Ground-state bootstrap of a soft mode with two components

On the whole of ℝ², with ħ = 1, H = ½(p_x² + p_y²) + V and
  V = (x² + y²) + 0.1(x² + y²)² − 0.25x²y² + 0.5x.
Bound the ground energy E₀ on both sides.

Bounds, including derived ones, are rounded outwards (lower ones down, upper ones up). Widths and growth factors come from the printed numbers, and keep two significant digits.

Expanded, V = 0.1x⁴ − 0.05x²y² + 0.1y⁴ + x² + y² + 0.5x. The ground state is invariant under y → −y. The partial derivatives of V are
  V_x = 0.4x³ − 0.1xy² + 2x + 0.5
  V_y = −0.1x²y + 0.4y³ + 2y
Stationarity, ⟨[H, O]⟩ = 0, gives
  O = xp_x: ⟨p_x²⟩ = 0.4⟨x⁴⟩ − 0.1⟨x²y²⟩ + 2⟨x²⟩ + 0.5⟨x⟩
  O = yp_y: ⟨p_y²⟩ = −0.1⟨x²y²⟩ + 0.4⟨y⁴⟩ + 2⟨y²⟩
  O = p_x: 0.4⟨x³⟩ − 0.1⟨xy²⟩ + 2⟨x⟩ + 0.5 = 0
So E₀ = ⟨ε⟩, with ε = 0.3x⁴ − 0.15x²y² + 0.3y⁴ + 2x² + 2y² + 0.75x.

Every state has ⟨O†O⟩ ≥ 0, and the ground state also has ⟨O†[H, O]⟩ ≥ 0, as O cannot lower its energy. For O = ∂_x + W, with a polynomial W, these are ⟨P⟩ ≥ 0 and ⟨N⟩ ≥ 0, where
  P = xV_x + W² − W_x, N = ½V_xx − 2WV_x + 0.5|∇W|², and likewise in the other variables.

From below:
  O = ∂_x + 0.3 + 1.4x − 0.1x²: P₁ = 0.41x⁴ − 0.1x²y² − 0.28x³ + 3.9x² + 1.54x − 1.31
  O = ∂_y + 1.4y: P₂ = −0.1x²y² + 0.4y⁴ + 3.96y² − 1.4
  ε − 0.5P₁ − 0.52P₂ = 0.095x⁴ − 0.048x²y² + 0.092y⁴ + 0.14x³ + 0.05x² − 0.0592y² − 0.02x + 1.383
This equals 1.37 + vᵀGv, where the positive pivots of G's Gaussian elimination show that it is a sum of squares:
  v = (y², x², x, 1), G = [0.092, −0.024, 0, −0.0296; −0.024, 0.095, 0.07, −0.005; 0, 0.07, 0.06, −0.01; −0.0296, −0.005, −0.01, 0.013], pivots ≈ 0.092, 0.089, 0.0048, 0.0017
Hence E₀ ≥ 1.37.

From above:
  O = ∂_x + 1.6x: N₃ = −1.28x⁴ + 0.32x²y² − 5.8x² − 0.05y² − 1.6x + 2.28
  O = ∂_y + 1.5y: N₄ = 0.3x²y² − 1.2y⁴ − 0.05x² − 5.4y² + 2.125
  −ε − 0.33N₃ − 0.36N₄ + 0.11V_x = 0.1224x⁴ − 0.0636x²y² + 0.132y⁴ + 0.044x³ − 0.011xy² − 0.068x² − 0.0395y² − 0.002x − 1.4624
This equals −1.49 + vᵀGv:
  v = (y², x², x, 1), G = [0.132, −0.0318, −0.0055, −0.01975; −0.0318, 0.1224, 0.022, −0.04; −0.0055, 0.022, 0.012, −0.001; −0.01975, −0.04, −0.001, 0.0276], pivots ≈ 0.13, 0.11, 0.0080, 0.0023
Hence E₀ ≤ 1.49.

Give weight 1 to x and y and weight 2 to each momentum. Both conditions, for all O up to a total weight, and stationarity, for products of two such O, form a semidefinite program in the moments. Its least and greatest ⟨H⟩ bound E₀, and its duals are checked exactly. The width between the bounds is relative to the zero-point energy, E₀ − min V ≈ 1.49.

constraints | free moments | lower | upper | width | seconds
⟨V⟩ with position moments only | 8 | −0.0622 | none | — | 0.01
weight 2, without ⟨O†[H, O]⟩ ≥ 0 | 7 | 1.380 | none | — | 0.02
weight 2 (8 operators) | 10 | 1.380 | 1.478 | 0.066 | 0.03
weight 3 (16 operators) | 20 | 1.423353 | 1.4245 | 7.7×10⁻⁴ | 0.05
weight 4 (30 operators) | 30 | 1.42340658 | 1.4234088 | 1.5×10⁻⁶ | 0.1
weight 5 (50 operators) | 48 | 1.42340663 | 1.42340664 | 6.7×10⁻⁹ | 0.7

Trial states give E₀ ≤ 1.423429 (Hartree product) and E₀ ≤ 1.42340664 (44 oscillator states a variable). The bootstrap's upper bound passes the first at weight 4.

With constraints left out at weight 3, each bound's distance from the opposite end of the best interval, [1.42340663, 1.42340664], grows by the factor in brackets:

restriction | lower | upper
momenta appear in no product | 1.42299 (×7.8) | 1.477 (×49)
no O above weight 2 mixes variables | 1.42255 (×16) | 1.4249 (×1.4)
⟨O†[H, O]⟩ ≥ 0 only to weight 2, stationarity kept | 1.380 (×810) | 1.478 (×50)
⟨O†O⟩ only to weight 2 | 1.380 (×810) | 1.477 (×49)
no O of weight 3 acts on y | 1.400 (×440) | 1.451 (×25)

The same constraints bound other means. The further columns are uncertified.

mean of | certified at weight 3 | a loose optimum at weight 2, without ⟨O†[H, O]⟩ ≥ 0 | Hartree product state
x | [−0.21206, −0.21165] | −0.21 | −0.21
x² | [0.36752, 0.36833] | 0.38 | 0.37
y² | [0.32589, 0.32673] | 0.35 | 0.33
x²y² | [0.1207, 0.1240] | 0.13 | 0.12
x⁴ | [0.3895, 0.3960] | 0.21 | 0.39
p_x² | [0.7743, 0.7755] | 0.73 | 0.77

The covariance of x² and y² is in [0.0003, 0.0043], so they are correlated. O = y + 0.01x²y − 0.02y³ has zero mean, ⟨O[H, O]⟩ ≤ 0.4847 and ⟨O²⟩ ≥ 0.3156, so E₁ − E₀ ≤ 1.536 (diagonalization gives 1.530). The harmonic approximation min V + ½Σω, with min V ≈ −0.0621 and ω ≈ 1.412, 1.440, gives 1.3639, which is provably too low.